A one-dimensional cluster A₄B with contact forces

The real line holds four bosons A of mass 1 and one particle B of mass 1. H = Σpᵢ²/2mᵢ + Σgᵢⱼδ(xᵢ − xⱼ) over ten pairs (ħ = 1), where g(AA) = −3 and g(AB) = −2. Is A₄B stable, and where is the bottom E of its spectrum?

Decimal bounds, including those on the margin of stability, are rounded outwards (lower ones down, upper ones up). Percentages come from the printed bounds.

A pair of reduced mass μ has the cusp exp(−κ|x|), with κ = −μg: κ(AA) = 3 × 1/2 = 3/2 and κ(AB) = 2 × 1/2 = 1. So A₂ is bound at −½ × 3/2 × 3 = −9/4 and AB is bound at −½ × 1 × 2 = −1.

Hall–Post: the internal kinetic energy is the sum of the pairs' relative ones with weights (mᵢ + mⱼ)/5, and each weight divides that pair's energy. That gives E ≥ −6 × (9/4)/(2/5) − 4 × 1/(2/5) = −175/4 = −43.7500.

Barta: E is at least the least Hψ/ψ of any positive ψ. The product ψ of the ten cusps cancels every δ, and decays in each gap at the rate a = Σκ of the pairs spanning it. With vᵢ = −∂ᵢ ln ψ/mᵢ, the three orderings up to reflection have
ordering | a | v | Hψ/ψ = −Σ½mv² | probability
AAAAB | 11/2, 8, 15/2, 4 | −11/2, −5/2, 1/2, 7/2, 4 | −121/8 − 25/8 − 1/8 − 49/8 − 8 = −65/2 | 44/91
AAABA | 11/2, 8, 15/2, 11/2 | −11/2, −5/2, 1/2, 2, 11/2 | −121/8 − 25/8 − 1/8 − 2 − 121/8 = −71/2 | 32/91
AABAA | 11/2, 8, 8, 11/2 | −11/2, −5/2, 0, 5/2, 11/2 | −121/8 − 25/8 − 25/8 − 121/8 = −73/2 | 15/91
The least value, in AABAA, proves E ≥ −73/2 = −36.5000. The probabilities go as 1/Πa, halved for AABAA with no separate mirror image, and averaging gives E ≤ −479/14 ≤ −34.2142.

The v need not be a gradient. Squaring ∂ᵢ + mᵢvᵢ proves E ≥ −max Σ½mv² whenever the separation speeds of two neighbours, before and after their exchange, add up to at least −2g: 6 for AA and 4 for AB. The optimum rounds to this, with v reversed and negated in mirror images.
ordering | v | Σ½mv²
AAAAB | −5.59, −2.59, 0.41, 3.41, 4.34 | 34.294
AAABA | −5.47, −2.47, 0.53, 2.17, 5.24 | 34.2346
AABAA | −5.36, −2.36, 0, 2.36, 5.36 | 34.2992
In AAAAB, for instance, AA has 2 × 3 = 6 and AB has 0.93 + 3.07 = 4 with AAABA. Hence E ≥ −34.2992.

For an upper bound, let the rate in a gap depend freely on the two groups that it separates: a = 5.5 for A–A₃B, 4.3 for B–A₄, 8 for A₂–A₂B and 7.6 for AB–A₃.
ordering | probability | v | Σ½mv² | contacts Σga
AAAAB | 0.4644 | −5.5, −2.5, 0.4, 3.3, 4.3 | 33.02 | −16.5 − 24 − 22.8 − 8.6 = −71.9
AAABA | 0.3631 | −5.5, −2.5, 0.4, 2.1, 5.5 | 35.66 | −16.5 − 24 − 15.2 − 11 = −66.7
AABAA | 0.1725 | −5.5, −2.5, 0, 2.5, 5.5 | 36.50 | −16.5 − 16 − 16 − 16.5 = −65
The unrounded entries give E ≤ −34.2430, and sums of 3, 8 and 24 such functions, with identical particles told apart and then symmetrized, give −34.2510, −34.2559 and −34.2566 (3.7 s).

Against E ≤ −34.2566, relative gaps are 28% for Hall–Post, 6.5% for Barta and 0.048% for the unrounded v, whose bound is −34.2729 (6 ms). Uncertified, the optimum's multipliers (and the trial state) give probability 0.449 (0.459) to AAAAB, 0.372 (0.366) to AAABA and 0.179 (0.175) to AABAA, while ⟨δ⟩ is 2.76 (2.76) for AA and 2.35 (2.36) for AB.

The same bound on the fragments gives thresholds of −45/2 for B + A₄, at least −15.8878 for A + A₃B, −10 for AB + A₃ and at least −7.7968 for A₂ + A₂B. So A₄B is stable, by at least 11.7566 and at most 11.7729, against B + A₄.